Rydberg blockade on a 19-site patch of the square lattice, at detuning Δ = 2

19 atoms sit on a square grid of spacing 1 (dots are empty):
  1  2  3  4
  5  6  7  8
  9 10 11 12
 13 14 15 16
 17 18 19  .
A radius of 1.6 blockades 52 pairs. No such pair may be doubly excited. In units of half the Rabi frequency, H = −Σ σˣᵢ − Δk on the allowed configurations, where k counts excited atoms and Δ = 2. Bound the lowest energy E₀.

Bounds, including those on Hψ/ψ, ⟨k⟩ and the cliques' levels, are rounded outwards (lower ones down, upper ones up). Widths come from the printed bounds.

Keeping the blockade only inside the cliques {1,2,5,6}, {3,4,7,8}, {9,10}, {11,12,15,16}, {13,14,17,18}, {19} enlarges the space, which can only lower the energy. Each clique is then a superatom whose drive grows as √size, with lowest level −(2 + √(4 + 4×4))/2 > −3.237, −(2 + √(4 + 4×2))/2 > −2.733 and −(2 + √(4 + 4×1))/2 > −2.415, so E₀ ≥ −4×3.237 − 2.733 − 2.415 = −18.096.

Off-diagonal elements are ≤ 0, so E₀ ≥ min Hψ/ψ for any ψ > 0 (Barta). The N(k) configurations with k excitations leave at most F(k) atoms free to be excited. Take ψ = 0.96ᵏ. Then Hψ/ψ (last column) is lowest for an excited set that leaves the most free:
k | N | such a set | its free atoms | F | −k/0.96 − 2k − 0.96F ≥
0 | 1 | {} | {1…19} | 19 | −18.24
1 | 19 | {1} | {3,4,7…19} | 15 | −17.45
2 | 119 | {17,19} | {1…12} | 12 | −17.61
3 | 302 | {1,9,17} | {3,4,7,8,11,12,15,16,19} | 9 | −17.77
4 | 305 | {1,9,17,19} | {3,4,7,8,11,12} | 6 | −17.93
5 | 100 | {1,3,9,17,19} | {11,12} | 2 | −17.13
6 | 9 | {1,3,9,11,17,19} | {} | 0 | −18.25
So this ψ gives E₀ ≥ −18.25. From above, ψ = 1.7ᵏ weights the rows by N×2.89ᵏ ≈ 1, 54.9, 994, 7290, 21,276, 20,160, 5244. The unrounded weights give ⟨k⟩ ≥ 4.385, so E₀ ≤ −(2 + 2/1.7)⟨k⟩ ≤ −13.92.

Now let ψ be any function of k. Barta gives E₀ ≥ −17.65 if every ratio r(k) = ψ(k+1)/ψ(k) has F(k)r(k) ≤ 17.65 − 2k − k/r(k−1). Rounding each down:
  r(0) = 17.65/19 → 0.928
  r(1) = (17.65 − 2 − 1/0.928)/15 → 0.971
  r(2) = (17.65 − 4 − 2/0.971)/12 → 0.965
  r(3) = (17.65 − 6 − 3/0.965)/9 → 0.949
  r(4) = (17.65 − 8 − 4/0.949)/6 → 0.905
  r(5) = (17.65 − 10 − 5/0.905)/2 → 1.062
and finally 17.65 − 12 − 6/1.062 ≈ 0.00028 ≥ 0. This is a tridiagonal eigenproblem with squared off-diagonals (k+1)F(k) = 19, 30, 36, 36, 30, 12. Rayleigh's upper bound replaces F(k) by its mean (k+1)N(k+1)/N(k), giving 19, 2²×119/19 ≈ 25.1, 3²×302/119 ≈ 22.8, 4²×305/302 ≈ 16.2, 5²×100/305 ≈ 8.20, 6²×9/100 ≈ 3.24.

Barta's and Rayleigh's bounds, each optimized separately, with parameters counted after symmetry and widths relative to the 3.5169 that driving provably gains below −12:
  ψ(k), from the two tridiagonal eigenvalues (6 parameters): [−17.6474, −14.1601], 99.2%
  a factor per excited atom (19 parameters, 0.1 s): [−16.7520, −15.4705], 36%
  × a function of k (24 parameters): [−16.2720, −15.4745], 23%
  × a factor per free atom (40 parameters, 0.4 s): [−15.6902, −15.5124], 5.1%
  × pair factors at distance 2 in the blockade graph (93 parameters, 2 s): [−15.6201, −15.5138], 3.0%
  eigenvector (all 855 configurations): [−15.5170, −15.5169]

Elsewhere ψ(k) gives [−3.98, −3.66] at Δ = −4, [−10.36, −8.16] at Δ = 0 and [−120.61, −120.16] at Δ = 20. For large Δ the ends approach −6Δ − 12/Δ and −6Δ − 3.24/Δ.